A Landau-level droplet of twelve bosons at L = 37 with V₀, V₂ and V₄ repulsion: bounds from smaller clusters

Twelve bosons in the plane are restricted to one Landau level, with orbitals of angular momentum 0, 1, 2, … and total angular momentum L = 37, which leaves 14,552 states. A pair of relative angular momentum m (even) has the energy V_m = 1 at m = 0, 0.5 at m = 2, 0.25 at m = 4 and 0 beyond. Bound the least interaction energy E.

Bounds are rounded outwards (lower ones down, upper ones up), the certificate's constant down, and the first term of each S(x) up. Gaps come from the printed numbers.

The energy is Σ V_m n_m, where n_m ≥ 0 is the mean number of pairs with that m, so conditions on the n_m bound it from below. The m of the 66 pairs sum to 12/2 times the part of L that isn't in the centre of mass, so Σ m n_m ≤ 12·37/2 = 222, a mean m ≤ 37/11. The optimum, on the convex hull of V_m, is n₂ = 43.5 and n₆ = 22.5, with V₂ = 0.5 and V₆ = 0, so E ≥ 43.5·0.5 + 22.5·0 → 21.75.

The guiding-centre structure factor at wave number √x is a mean square. Averaged over directions, that says S(x) = 6 exp(x/2) + Σ n_m L_m(x) ≥ 0, with Laguerre's L_m. With the first term rounded up, that optimum has S(1) ≈ 9.9 + 43.5·(−0.500) + 22.5·(−0.257) ≈ −17.6. Imposing it at 19 points up to x = 5 gives 24.64, at n₀ ≈ 11.56, n₂ ≈ 26.16 and n₆ ≈ 28.28 (rounded afterwards). The rounded certificate is V_m ≥ 0.7884 − 0.115 m + 0.211 L_m(0.8) for m = 0, 2, …, 36, so E ≥ 66·0.7884 − 0.115·222 − 0.211·8.96 ≥ 24.61. The unrounded certificate, which isn't printed, proves the stronger 24.64.

Clusters give another bound. Let e_k(M) be the least energy of k particles with angular momentum M. Any k of the twelve have the same energy per pair as the whole, and a mean internal M ≤ 37(k − 1)/11, so the lower convex hull of e_k over all M ≤ 37 bounds that energy. Only M near the mean are listed, but the hull also takes in the others, bounded by diagonalization or by the hull for k − 1.
k = 3, mean M ≤ 74/11: for M = 2 to 11, e₃ ≥ 2.25, 1.875, 1.7812, 1.5468, 1.125, 1.1249, 0.8437, 0.5856, 0.5856, 0.5833. The hull rests on M = 6 and 9, so E ≥ (66/3)·[(25/33)·1.125 + (8/33)·0.5856] ≥ 21.87.
k = 4, mean M ≤ 111/11: for M = 6 to 15, e₄ ≥ 3.3454, 3.0937, 2.683, 2.4776, 2.3307, 2.0061, 1.669, 1.669, 1.4866, 1.2941. The hull rests on M = 8 and 12, so E ≥ (66/6)·[(21/44)·2.683 + (23/44)·1.669] ≥ 23.68.
k = 5, mean M ≤ 148/11: for M = 9 to 18, e₅ ≥ 5.2526, 4.8575, 4.608, 4.1431, 3.9906, 3.6121, 3.2369, 3.2259, 3.0476, 2.6609. The hull rests on M = 12 and 15, so E ≥ (66/10)·[(17/33)·4.1431 + (16/33)·3.2369] ≥ 24.44.
k = 6, mean M ≤ 185/11: for M = 12 to 21, e₆ ≥ 7.5616, 7.3401, 6.781, 6.3152, 6.1342, 5.7239, 5.2382, 5.2382, 4.8687, 4.6007. The hull rests on M = 15 and 18, so E ≥ (66/15)·[(13/33)·6.3152 + (20/33)·5.2382] ≥ 24.91.

From above, the best single configuration, in the orbitals 0¹ 3¹⁰ 7¹ (exponents are occupations), has n₀, n₂, …, n₁₄ ≈ 18.92, 16.73, 11.17, 16.36, 0.47, 2.34, 0, 0 and, from all its unrounded n_m, E ≤ 30.09. Diagonalization gives 16.48, 14.31, 12.59, 22.00, 0.60, 0.02, 0.002, 8×10⁻⁵ and E ≤ 26.79, with one unit of L in the centre of mass.
bound | largest matrix | E ≥ | gap/26.79 | time
pairs | 1 | 21.75 | 19% | –
pairs and S(x) | 1 | 24.64 | 8.0% | 10 ms
k = 3 | 19 | 21.87 | 18% | 20 ms
k = 4 | 54 | 23.68 | 12% | 30 ms
k = 5 | 333 | 24.44 | 8.8% | 0.1 s
k = 6 | 1360 | 24.91 | 7.0% | 2 s

For L = 34 to 39, the best of these methods, rerun at each L, put E in [27.06, 28.67], [26.35, 27.75], [25.63, 26.79], [24.91, 26.79], [24.19, 26.23], [23.47, 25.46].